A wire with three sharp bends

A hard-walled strip of width 1 has mitred corners. Its centre line comes from infinity, turns 75° left at A, runs 2, turns 105° right at B, runs 1, turns 30° left at C, and goes on for ever. Bound the eigenvalues λₙ of −∇² below the continuum's edge π².

Bounds are rounded outwards (lower ones down, upper ones up). Gaps and binding energies come from the printed numbers.

Let the two leads start 1/4 beyond the first and last inner corners. Cut each lead off. A hard wall at the cut raises the levels. A Robin wall with the coefficient κ = √(t − ε), where t is that lead's threshold, can only lower any level that lies below the energy ε. With ε at the edge, finite elements (Lehmann–Goerisch from below, Ritz from above) bracket the count:

lead kept, in widths | Robin levels ≥ | hard levels ≤ | count | time
0 | 8.334, 9.503, 12.60 | 8.870, 11.73 | 1 to 2 | 0.5 s
1/2 | 8.483, 9.619, 11.31 | 8.647, 10.57 | 1 to 2 | 0.6 s
3/2 | 8.549, 9.703, 10.39 | 8.567, 9.987 | 1 to 2 | 0.2 s

Putting ε at each level gives the lower bounds below, and trial tails that decay at the rate κ give the upper ones. Binding is the edge minus the upper bound.

n | κ | lower | upper | binding/edge | gap/binding
1 | 1.144 | 8.55808 | 8.55844 | 13.3% | 0.027%
2 | 0.3082 | 9.77390 | 9.77449 | 0.96% | 0.62%

So exactly two levels lie below the edge, and the hard walls miss one. By the same method, a lone bend has its lowest level in [9.8597, 9.8599] at 30°, [9.5159, 9.5166] at 75° and [8.6429, 8.6454] at 105°. So by the upper bounds λ₁ binds 1.07 times as strongly as the sharpest bend alone. The table gives the trial probabilities (uncertified).

n | AB | BC | both ends
1 | 49.8% | 37.7% | 12.5%
2 | 17.8% | 4.9% | 77.3%